Weighted Anderson clusters for a spin-(3/2, ½, ½) Heisenberg strip with three sites, one triangle and one square per cell

Each cell n ∈ ℤ has spins aₙ, bₙ and cₙ of lengths 3/2, ½ and ½ (ħ = 1), and

H = Σₙ [aₙ·bₙ + 0.5 (aₙ·cₙ + aₙ·aₙ₊₁ + bₙ·aₙ₊₁ + cₙ·bₙ₊₁)].

Bound the ground-state energy per cell, e, by sharing each coupling among its copies in a finite cluster, equally and then optimally.

Gaps come from the printed, rounded bounds.

If the translates of K add up to H, then e is at least K's lowest level. All bounds are verified and rounded outwards. On the consecutive sites a₁, b₁, c₁, a₂, b₂ (written a₁…b₂), equal shares give

K = (1/2) (a₁·b₁ + a₂·b₂ + a₁·c₁ + a₁·a₂ + b₁·a₂ + c₁·b₂).

The sectors of K begin at −3.038 for total spin ½ (6 multiplets), −2.341 for 3/2 (8), −1.145 for 5/2 (7), 0.552 for 7/2 (4) and 2.75 for 9/2 (1). The lowest is a root of 32λ³ + 184λ² + 316λ + 159. So e ≥ −3.038.

The lowest multiplet has ⟨a₁·b₁⟩ = −0.08 and ⟨a₂·b₂⟩ = −1.12. To first order, moving part of a positive coupling to a copy with a higher mean raises the level. Optimizing and rounding gives

K = 0.6 a₁·b₁ + 0.4 a₂·b₂ + 0.5 a₁·c₁ + 0.5 a₁·a₂ + 0.5 b₁·a₂ + 0.5 c₁·b₂.

The sectors of K begin at −3 for total spin ½, −2.308 for 3/2, −1.127 for 5/2, 0.556 for 7/2 and 2.75 for 9/2. So e ≥ −3.

Matrix-product states of bond dimension χ give e ≤ −2.480 (χ = 2), −2.639 (χ = 4), −2.672 (χ = 8), −2.684 (χ = 16) and −2.686 (χ = 32 to 48). For 9 of the 17 clusters tried, picked by their results, the table has the lower bound with equal shares, that level's total spin, and the bound with optimized shares. A gap is the distance to −2.686 as a fraction of |e| ≈ 2.686.

cluster | spins | states | equal shares | total spin | gap | optimized | gap | time
a₁…b₂ | 5 | 128 | −3.038 | ½ | 13% | −3 | 12% | 0.01 s
a₁…c₂ | 6 | 256 | −3.027 | 0 | 13% | −3.00001 | 12% | 0.02 s
a₁…a₃ | 7 | 1024 | −2.833 | 3/2 | 5.5% | −2.775 | 3.3% | 0.08 s
b₁…c₃ | 8 | 1024 | −3.333 | 0 | 24% | −2.942 | 9.5% | 0.08 s
a₁…b₃ | 8 | 2048 | −2.811 | 1 | 4.7% | −2.760 | 2.8% | 0.2 s
c₁…a₄ | 8 | 2048 | −2.782 | 2 | 3.6% | −2.767 | 3.0% | 0.1 s
c₁…b₄ | 9 | 4096 | −2.791 | 3/2 | 3.9% | −2.756 | 2.6% | 0.3 s
a₁…a₄ | 10 | 16384 | −2.801 | 1 | 4.3% | −2.748 | 2.3% | 2 s
b₁…c₄ | 11 | 16384 | −3.053 | ½ | 14% | −2.755 | 2.6% | 2 s

So −2.748 ≤ e ≤ −2.686. The lower bound comes from the row a₁…a₄, whose shares are listed below. The cluster b₁…c₃, which cuts a₁·b₁, a₁·c₁, a₁·a₂, c₀·b₁ on the left and a₃·a₄, b₃·a₄, c₃·b₄ on the right, leaves an optimized gap of 0.256, which is 3.5 times the 0.074 of a₁…b₃, which cuts a₀·a₁, b₀·a₁, c₀·b₁ on the left and a₃·c₃, a₃·a₄, b₃·a₄ on the right. On a₁…b₃ optimizing gains 0.051. With the rest kept equal, reweighting aₙ·bₙ alone recovers 56% of the unrounded gain; aₙ·cₙ, aₙ·aₙ₊₁, bₙ·aₙ₊₁ and cₙ·bₙ₊₁ alone, 49% (separate gains need not add up).

On a₁…a₄, the rounded shares below, listed from left to right, prove e ≥ −2.748. At the optimum, some state of the lowest level gives all copies of a term one mean. The means are uncertified.

term | copies' means at equal shares | new shares | common mean at the optimum | trial state
aₙ·bₙ | −1.25, −1.10, −1.05 | 0.08, 0.47, 0.45 | −1.131 | −1.137
aₙ·cₙ | −1.05, −0.95, −0.99 | 0.04, 0.29, 0.17 | −1.025 | −1.020
aₙ·aₙ₊₁ | −2.49, −2.14, −2.76 | 0.14, 0.24, 0.12 | −2.388 | −2.237
bₙ·aₙ₊₁ | 0.53, 0.45, 0.58 | 0.09, 0.24, 0.17 | 0.524 | 0.484
cₙ·bₙ₊₁ | −0.38, −0.41 | 0.17, 0.33 | −0.343 | −0.326

Periodic rings have the uncertified energies per cell −2.4195 for 3 cells (above [−2.748, −2.686]) and −2.7369 for 4 (inside).

With coupling J on aₙ·cₙ, aₙ·aₙ₊₁, bₙ·aₙ₊₁ and cₙ·bₙ₊₁, the cluster a₁…b₂ has these rounded best shares. The upper bounds use χ ≤ 16.

J | equal-share bound | shares of aₙ·bₙ | e ≥ | e ≤
0.25 | −2.096 | 0.4, 0.6 | −2.094 | −1.938
0.75 | −4.429 | 0.8, 0.2 | −3.979 | −3.481
1 | −5.868 | 1, 0 | −5.172 | −4.324
1.5 | −8.772 | 1.5, −0.5 | −7.679 | −6.149